Magnetization steps of spins 3/2 on a pair of 5-rings joined through a linking site

All 11 sites have spin s = 3/2. H = Σ J Sᵢ·Sⱼ over 12 bonds:
J = 2 on 3–4, 8–9
J = 1 on 1–2, 1–5, 1–11, 2–3, 4–5, 6–7, 6–10, 6–11, 7–8, 9–10
Bound the lowest energy E(S) of each total spin. With M the total Sᶻ, which M are provably the ground state's in H − hM?

Bounds on E(S) are rounded outwards (lower ones down, upper ones up), and the largest ε is rounded up. Gaps, steps and percentages come from the printed numbers.

The polarized state has E(33/2) = 10×2.25 + 2×4.5 = 31.5. A magnon Σ uᵢS⁻ᵢ lowers this by ε if εuᵢ = Σⱼ J sⱼ(uᵢ − uⱼ). Here Σⱼ J sⱼ is 4.5 on {1,3,4,6,8,9} and 3 on {2,5,7,10,11}, which leads to ε(ε − 3/2)(ε² − (21/2)ε + 81/4)²(ε² − (21/2)ε + 99/4)(ε³ − 9ε² + 18ε − 27/8) = 0. The largest ε is the top root of ε² − (21/2)ε + 81/4, just under 7.9542 (2-fold). With each spin split into 2s spins 1/2, magnons are bosons whose hard cores and SᶻSᶻ repulsion (J > 0) only raise the energy, so E(33/2 − k) ≥ 31.5 − 7.9542k, and ε is the saturation field.

For S = 11/2, split H − 4M into solvable pieces, whose minima add up to a lower bound. S(A) sums the spins on the sites A, and a ⊗ b → c gives the sizes of two spins and of their sum. M′ is a piece's own M:
  0.3 S₁·S₂ − 0.5M′ is least at 3/2 ⊗ 3/2 → 1: 0.3×(−2.75) − 0.5×1 = −1.325; likewise S₁·S₅, S₆·S₇ and S₆·S₁₀
  0.5 S₁·S₁₁ − M′ is least at 3/2 ⊗ 3/2 → 1: 0.5×(−2.75) − 1×1 = −2.375; likewise S₆·S₁₁
  S₂·S₃ − 2M′ is least at 3/2 ⊗ 3/2 → 1: −2.75 − 2×1 = −4.75; likewise S₄·S₅, S₇·S₈ and S₉·S₁₀
  2 S₃·S₄ − 2M′ is least at 3/2 ⊗ 3/2 → 0: 2×(−3.75) − 2×0 = −7.5; likewise S₈·S₉
  0.4 S₁·S(2,5) − M′ is least at 3/2 ⊗ 3 → 3/2: 0.4×(−6) − 1×(3/2) = −3.9; likewise S₆·S(7,10)
  0.2 S₁·S(2,11) − 0.5M′ is least at 3/2 ⊗ 3 → 3/2: 0.2×(−6) − 0.5×(3/2) = −1.95; likewise S₁·S(5,11), S₆·S(7,11) and S₆·S(10,11)
  0.1 S₁·S(2,5,11) is least at 3/2 ⊗ 9/2 → 3: 0.1×(−8.25) = −0.825; likewise S₆·S(7,10,11)
Bonds in several pieces get their full J: 0.4 + 0.3 + 0.2 + 0.1 = 1 on 1–2; 0.5 + 2×0.2 + 0.1 = 1 on 1–11 (and bonds equivalent by symmetry). The pieces' fields total 2×1 + 4×0.5 = 4 on 1, 6, 11; 2 + 1 + 2×0.5 = 4 on 2, 5, 7, 10; 2×2 = 4 on 3, 4, 8, 9. The sum is −4×1.325 − 2×2.375 − 4×4.75 − 2×7.5 − 2×3.9 − 4×1.95 − 2×0.825 = −61.3, so at M = S, E(S) ≥ −61.3 + 4S.

A moment bound minimizes ⟨H⟩ requiring only ⟨O†O⟩ ≥ 0 for spin polynomials O of a given degree (at degree 3, scalars and vectors on connected sites), and that S² acts as S(S+1) in the moments used. From degree 2 it also uses two facts about a sector's lowest state: ⟨[H, Sᵢ·Sⱼ×Sₖ]⟩ = 0, and ⟨[O, [H, O]]⟩ ≥ 0 for O = Σ c Sᵢ·Sⱼ. At S = 11/2 the sizes are 15 (<0.1 s), 298 (0.2 s) and 668 (0.4 s) moments. Certified bounds on E(S), with the pieces retuned for each S:
S | multiplets | magnons ≥ | pieces ≥ | degree 1 ≥ | degree 2 ≥ | degree 3 ≥ | trial ≤
31/2 | 10 | 23.545 | 22.500 | 7.895 | 23.054 | 23.540 | 23.546
29/2 | 55 | 15.591 | 13.500 | 1.050 | 15.474 | 15.591 | 15.592
27/2 | 220 | 7.637 | 6.166 | −5.343 | 8.461 | 8.791 | 8.876
25/2 | 704 | −0.317 | −1.167 | −11.286 | 1.933 | 2.285 | 2.792
23/2 | 1892 | −8.271 | −8.250 | −16.781 | −4.123 | −3.706 | −3.052
21/2 | 4400 | −16.226 | −14.643 | −21.829 | −9.712 | −9.243 | −8.855
19/2 | 9020 | −24.180 | −20.358 | −26.434 | −14.837 | −14.332 | −14.002
17/2 | 16,500 | −32.134 | −25.795 | −30.596 | −19.498 | −18.973 | −18.557
15/2 | 27,148 | −40.088 | −30.711 | −34.316 | −23.695 | −23.171 | −22.494
13/2 | 40,348 | −48.042 | −35.132 | −37.596 | −27.416 | −26.925 | −26.091
11/2 | 54,220 | −55.997 | −39.300 | −40.437 | −30.638 | −30.229 | −29.671
9/2 | 65,680 | −63.951 | −40.500 | −42.661 | −33.209 | −32.965 | −32.909
7/2 | 71,060 | −71.905 | −40.500 | −44.013 | −34.752 | −34.569 | −34.054
5/2 | 67,232 | −79.859 | −40.500 | −44.559 | −35.407 | −35.249 | −35.212
3/2 | 52,844 | −87.813 | −40.500 | −44.396 | −35.381 | −35.184 | −34.831
1/2 | 29,150 | −95.768 | −40.500 | −43.599 | −34.808 | −34.562 | −34.519

Relative to the spectrum's width, about 31.5 + 35.212 = 66.712, the worst gaps to the trial energies are 92% for magnons (at S = 1/2), 14% for pieces (at S = 11/2), 23% for degree 1 (at S = 31/2), 2.0% for degree 2 (at S = 13/2) and 1.3% for degree 3 (at S = 13/2).

M = S is lowest wherever its trial energy − hS is below the lower bound − hS′ of every other spin S′. That proves these steps below saturation:
  M = 5/2 between h = 0 and −34.569 + 35.212 = 0.643
  M = 9/2 between h = −32.909 + 34.569 = 1.66 and −30.229 + 32.909 = 2.68
  M = 27/2 between h = 8.876 − 2.285 = 6.591 and 15.591 − 8.876 = 6.715
  M = 29/2 between h = 15.592 − 8.791 = 6.801 and 23.545 − 15.592 = 7.953
The widest of these, at 29/33 of the full M, spans 14% of the saturation field. With the upper and lower bounds swapped, the same test shows that S = 1/2 and 3/2 are never lowest at any h ≥ 0. The table leaves M = 7/2, 11/2, 13/2, 15/2, 17/2, 19/2, 21/2, 23/2, 25/2 and 31/2 undecided.